Kambe's coupling scheme for a Heisenberg magnet on a graph of six sites and 13 bonds

Site i has spin sᵢ and spin vector Sᵢ (ħ = 1). Find the lowest eigenvalue E₀, and the fields h at which the magnetization jumps when −hΣᵢ Sᵢᶻ is added, for
  (a) H = 2S₁·S₃ + 2S₁·S₄ + S₁·S₅ + S₁·S₆ + 2S₂·S₃ + 2S₂·S₄ + S₂·S₅ + S₂·S₆ + S₃·S₅ + S₃·S₆ + S₄·S₅ + S₄·S₆ − 2S₅·S₆, with all spins 1
  (b) H = −S₁·S₃ − S₁·S₄ + 2S₁·S₅ + 2S₁·S₆ − S₂·S₃ − S₂·S₄ + 2S₂·S₅ + 2S₂·S₆ + 2S₃·S₅ + 2S₃·S₆ + 2S₄·S₅ + 2S₄·S₆ + S₅·S₆, with spin 1 on sites 1, 2, 3 and 4; 1/2 on sites 5 and 6
  (c) H = −2S₁·S₃ − 2S₁·S₄ + 3S₁·S₅ + 3S₁·S₆ − 2S₂·S₃ − 2S₂·S₄ + 3S₂·S₅ + 3S₂·S₆ + 3S₃·S₅ + 3S₃·S₆ + 3S₄·S₅ + 3S₄·S₆ + 4S₅·S₆, with all spins 1/2
  (d) H = 2S₁·S₃ + 2S₁·S₄ + S₁·S₅ + S₁·S₆ + 2S₂·S₃ + 2S₂·S₄ + S₂·S₅ + S₂·S₆ + S₃·S₅ + S₃·S₆ + S₄·S₅ + S₄·S₆ + 2S₅·S₆, with all spins 1/2

(a) Let A = S₁ + S₂, B = S₃ + S₄, C = A + B, D = S₅ + S₆, S = C + D. Then
  H = 2A·B − 2S₅·S₆ + C·D = −A² − B² + (1/2)C² − (3/2)D² + (1/2)S² + 4.
These squares commute, a group of spin p has the square p(p + 1), and only the triangle rule ties their spins. For each spin of each group, keep the least sum of the terms within it, with the spins of its two parts that reach it:
  For A, spin 0 gives 0; 1 gives −2; 2 gives −6
  For B, spin 0 gives 0; 1 gives −2; 2 gives −6
  For C, spin 0 from (2, 2) gives −6 − 6 = −12; 1 from (2, 2) gives −6 − 6 + 1 = −11; 2 from (2, 2) gives −6 − 6 + 3 = −9; 3 from (2, 2) gives −6 − 6 + 6 = −6; 4 from (2, 2) gives −6 − 6 + 10 = −2
  For D, spin 0 gives 0; 1 gives −3; 2 gives −9
  For S, spin 0 from (2, 2) gives −9 − 9 = −18; 1 from (1, 2) gives −11 − 9 + 1 = −19; 2 from (0, 2) gives −12 − 9 + 3 = −18; 3 from (1, 2) gives −11 − 9 + 6 = −14; 4 from (2, 2) gives −9 − 9 + 10 = −8; 5 from (3, 2) gives −6 − 9 + 15 = 0; 6 from (4, 2) gives −2 − 9 + 21 = 10

So E₀ = −19 + 4 = −15, at total spin 1. Minimizing each square separately would give −17, 13% too low. The slopes of the lower convex hull of the last line are the fields: the magnetization jumps to 2 at h = 1, to 3 at h = 4, to 4 at h = 6, to 5 at h = 8 and to 6 at h = 10.

(b) With the same groups,
  H = −A·B + S₅·S₆ + 2C·D = (1/2)A² + (1/2)B² − (3/2)C² − (1/2)D² + S² − 3/4.
The least partial sums are
  For A, spin 0 gives 0; 1 gives 1; 2 gives 3
  For B, spin 0 gives 0; 1 gives 1; 2 gives 3
  For C, spin 0 from (0, 0) gives 0; 1 from (0, 1) gives 1 − 3 = −2; 2 from (1, 1) gives 1 + 1 − 9 = −7; 3 from (1, 2) gives 1 + 3 − 18 = −14; 4 from (2, 2) gives 3 + 3 − 30 = −24
  For D, spin 0 gives 0; 1 gives −1
  For S, spin 0 from (1, 1) gives −2 − 1 = −3; 1 from (2, 1) gives −7 − 1 + 2 = −6; 2 from (3, 1) gives −14 − 1 + 6 = −9; 3 from (4, 1) gives −24 − 1 + 12 = −13; 4 from (4, 1) gives −24 − 1 + 20 = −5; 5 from (4, 1) gives −24 − 1 + 30 = 5

So E₀ = −13 − 3/4 = −55/4, at total spin 3. Minimizing each square separately would give −127/4, 131% too low. The magnetization jumps to 4 at h = 8 and to 5 at h = 10.

(c) With the same groups,
  H = −2A·B + 4S₅·S₆ + 3C·D = A² + B² − (5/2)C² + (1/2)D² + (3/2)S² − 3.
The least partial sums are
  For A, spin 0 gives 0; 1 gives 2
  For B, spin 0 gives 0; 1 gives 2
  For C, spin 0 from (0, 0) gives 0; 1 from (0, 1) gives 2 − 5 = −3; 2 from (1, 1) gives 2 + 2 − 15 = −11
  For D, spin 0 gives 0; 1 gives 1
  For S, spin 0 from (1, 1) gives −3 + 1 = −2; 1 from (2, 1) gives −11 + 1 + 3 = −7; 2 from (2, 0) gives −11 + 9 = −2; 3 from (2, 1) gives −11 + 1 + 18 = 8

So E₀ = −7 − 3 = −10, at total spin 1. Minimizing each square separately would give −18, 80% too low. The magnetization jumps to 2 at h = 5 and to 3 at h = 10.

(d) With the same groups,
  H = 2A·B + 2S₅·S₆ + C·D = −A² − B² + (1/2)C² + (1/2)D² + (1/2)S² − 3/2.
The least partial sums are
  For A, spin 0 gives 0; 1 gives −2
  For B, spin 0 gives 0; 1 gives −2
  For C, spin 0 from (1, 1) gives −2 − 2 = −4; 1 from (1, 1) gives −2 − 2 + 1 = −3; 2 from (1, 1) gives −2 − 2 + 3 = −1
  For D, spin 0 gives 0; 1 gives 1
  For S, spin 0 from (0, 0) gives −4; 1 from (0, 1) gives −4 + 1 + 1 = −2; 2 from (1, 1) gives −3 + 1 + 3 = 1; 3 from (2, 1) gives −1 + 1 + 6 = 6

So E₀ = −4 − 3/2 = −11/2, at total spin 0. Every square is at its own optimum. The magnetization jumps to 1 at h = 2, to 2 at h = 3 and to 3 at h = 5.